Choosing moments to bound the energy of a seven-site piece of the triangular lattice in the Hubbard model

The sites, with one orbital each, lie on a triangular grid:

 1   2   3
   4   5   6
         7

The 11 nearest-neighbour bonds are 1–2–3, 4–5–6–7, 1–4, 2–4, 2–5, 3–5, 3–6 and 5–7. The Hamiltonian is H = −t Σ hᵢⱼ + Σ εᵢnᵢ + U Σ nᵢ↑nᵢ↓, where hᵢⱼ = Σσ (c†ᵢσ cⱼσ + h.c.) hops along a bond. Here t = −1 and U = 8, so energies are in units of |t|. The site energy εᵢ is 1 on site 7, and 0 elsewhere.

E₀ is the lowest energy of this finite lattice model with eight electrons. Which of nine families of constraints raise a lower bound on it most?

Bounds are rounded outwards (lower ones down, upper ones up). Unless stated otherwise, gaps and percentages come from the printed numbers.

The one-electron levels are −1.813, −1.713, −0.808, −0.550, 0.569, 1.828 and 3.487, so eight free electrons close a shell below a gap of 1.119, at a total of −9.77. With the interaction, the best determinant found, which breaks spin symmetry with |n↑ − n↓| up to 0.92, gives E₀ ≤ 4.9823, and a Lanczos vector of spin 0 over 1225 determinants gives E₀ ≤ 3.8201. Their difference, 1.1622, serves as the correlation energy.

A ground state makes the matrix ⟨A†B⟩ positive semidefinite for A, B in any list of operators, and has ⟨A†(Σnᵢ − 8)⟩ = 0, so the least ⟨H⟩ under these conditions is a lower bound. The first list has 1, cᵢσ, nᵢ, nᵢ↑nᵢ↓, cᵢ↑cᵢ↓, the spins Sᵢ and their adjoints. Averaging over spin rotations leaves 161 unknown moments, and the bound is −1.2655. No state has the optimal moments found. They make site 3 empty, single and double with probabilities p₀ = 0.000, p₁ = 1.000 and p₂ = 0.000, for which Cauchy–Schwarz limits √(⟨h₂₃⟩² + ⟨h₃₅⟩² + ⟨h₃₆⟩²) to √(8p₁)(√p₀ + √p₂) = 0.00, yet they have √(1.290² + 0.817² + 0.620²) = 1.65.

At site 3 the equations of motion are
  [c₃↑, H] = c₂↑ + c₅↑ + c₆↑ + 8n₃↓c₃↑,
  [n₃↓c₃↑, H] = 8n₃↓c₃↑ + (n₃↓c₂↑ − S⁻₃c₂↓ + c†₂↓c₃↑c₃↓) + (n₃↓c₅↑ − S⁻₃c₅↓ + c†₅↓c₃↑c₃↓) + (n₃↓c₆↑ − S⁻₃c₆↓ + c†₆↓c₃↑c₃↓).
They suggest some of these nine candidates, each taken together with adjoints, spin-rotated images and i ↔ j:
- Hubbard operators: nᵢ↓cᵢ↑ on the 7 sites
- bond hops: c†ᵢσ cⱼσ′ on the 11 bonds
- bond pairs: cᵢσ cⱼσ′ on the 11 bonds
- spin-dressed electrons: Sᶻᵢcⱼ↑ + S⁻ᵢcⱼ↓ on the 11 bonds
- pair-dressed holes: c†ⱼ↓cᵢ↑cᵢ↓ on the 11 bonds
- electron triples: cᵢ↑cᵢ↓cⱼ↑ on the 11 bonds
- exchange operators: Sᵢ·Sⱼ on the 11 bonds
- distant spin dressings: Sᶻᵢcₖ↑ + S⁻ᵢcₖ↓ on the 8 pairs i, k two bonds apart
- two-site density matrices: ρ ⪰ 0 on the 11 bonds

Each round tries every candidate left. The table gives the share of the remaining gap that it closes, and the best is kept. A row ends when its family is kept. We stop after six rounds. Figures for sets whose bounds aren't printed use unrounded values.

candidate | round 1 | round 2 | round 3 | round 4 | round 5 | round 6
Hubbard operators | 77%
bond hops | 68% | 16% | 7% | 4% | 9% | 2%
bond pairs | 43% | 0.4% | 0% | 0% | 8% | 1%
spin-dressed electrons | 0% | 59%
pair-dressed holes | 39% | 5% | 11% | 15%
electron triples | 0% | 0% | 0.2% | 0.1% | 12%
exchange operators | 0% | 0% | 0.1% | 0.4% | 1% | 0.2%
distant spin dressings | 0% | 32% | 43%
two-site density matrices | 37% | 9% | 1% | 1% | 5% | <0.1%

round | added | moments | largest block | seconds for the kept set | E₀ ≥ | gap/correlation energy
1 | Hubbard operators | 224 | 14 | 0.05 | 2.6601 | 100%
2 | spin-dressed electrons | 607 | 36 | 0.2 | 3.3494 | 41%
3 | distant spin dressings | 1046 | 52 | 1.0 | 3.5539 | 23%
4 | pair-dressed holes | 1754 | 74 | 3.2 | 3.5950 | 19%
5 | electron triples | 1850 | 74 | 2.6 | 3.6223 | 17%
6 | bond hops | 2003 | 74 | 6.0 | 3.6271 | 17%

The spin-dressed electrons work together with the Hubbard operators: they raise the bound by under 0.001 in round 1, but by 0.6893 in round 2. Once the Hubbard operators are in, the gain from bond hops falls from 3.445 to 0.184. Leaving one family out of the final set multiplies its gap by 4.1 (Hubbard operators), 2.9 (spin-dressed electrons), 1.83 (distant spin dressings), 1.25 (pair-dressed holes), 1.06 (electron triples) and 1.02 (bond hops).

Here are some uncertified moments of the optima found, beside the trial state's. Spin correlations are left out where the energy needn't fix them yet.

moment | round 1 | round 2 | round 6 | trial state
⟨n₁⟩ | 1.121 | 1.076 | 1.072 | 1.065
⟨n₂⟩ | 1.197 | 1.217 | 1.217 | 1.240
⟨n₃⟩ | 1.154 | 1.131 | 1.141 | 1.135
⟨n₄⟩ | 1.143 | 1.162 | 1.150 | 1.139
⟨n₅⟩ | 1.228 | 1.249 | 1.256 | 1.277
⟨n₁↑n₁↓⟩ | 0.143 | 0.100 | 0.098 | 0.090
⟨n₂↑n₂↓⟩ | 0.232 | 0.250 | 0.251 | 0.275
⟨n₃↑n₃↓⟩ | 0.179 | 0.160 | 0.171 | 0.165
⟨n₄↑n₄↓⟩ | 0.174 | 0.191 | 0.180 | 0.171
⟨n₅↑n₅↓⟩ | 0.264 | 0.285 | 0.291 | 0.314
⟨h₁₂⟩ | −0.809 | −0.589 | −0.540 | −0.371
⟨h₁₄⟩ | −0.855 | −0.700 | −0.733 | −0.801
⟨h₂₃⟩ | −0.774 | −0.681 | −0.683 | −0.641
⟨h₂₄⟩ | −0.676 | −0.794 | −0.769 | −0.802
⟨h₂₅⟩ | −0.656 | −0.693 | −0.704 | −0.866
⟨S₁·S₂⟩ | – | −0.155 | −0.115 | 0.054
⟨S₁·S₄⟩ | – | −0.303 | −0.371 | −0.438
⟨S₂·S₃⟩ | – | −0.183 | −0.134 | −0.140
⟨S₂·S₄⟩ | – | −0.198 | −0.187 | −0.223

The mean occupations per one-electron orbital, each rounded on its own, are:

level | round 1 | round 2 | round 6 | trial state
−1.813 | 1.989 | 1.898 | 1.854 | 1.835
−1.713 | 1.880 | 1.852 | 1.804 | 1.788
−0.808 | 1.439 | 1.547 | 1.504 | 1.425
−0.550 | 1.294 | 1.221 | 1.291 | 1.343
0.569 | 0.888 | 0.778 | 0.832 | 0.870
1.828 | 0.382 | 0.447 | 0.455 | 0.470
3.487 | 0.128 | 0.255 | 0.261 | 0.269

With the multipliers checked in interval arithmetic, the families kept give 3.6271 ≤ E₀ ≤ 3.8201. For other values of U, here is the bracket with the first list and Hubbard operators, and the share of it that one more family closes.

U | −8 | −2 | 1 | 2 | 4 | 16
E₀ ≤ | −35.064 | −15.120 | −7.390 | −5.233 | −1.624 | 12.854
E₀ ≥ | −35.664 | −15.300 | −7.481 | −5.609 | −2.535 | 11.737
bond hops | 5% | 10% | 26% | 30% | 22% | 11%
bond pairs | 0% | 0% | 0% | 0% | 0.2% | 0.1%
spin-dressed electrons | 20% | 44% | 73% | 73% | 63% | 57%
pair-dressed holes | 24% | 24% | 24% | 13% | 6% | 4%
electron triples | 0% | 0% | 0% | 0% | 0% | 0%
exchange operators | 0% | 0% | 0% | 0% | 0% | 0%
distant spin dressings | 7% | 29% | 49% | 42% | 28% | 39%
two-site density matrices | 5% | 3% | 2% | 3% | 5% | 15%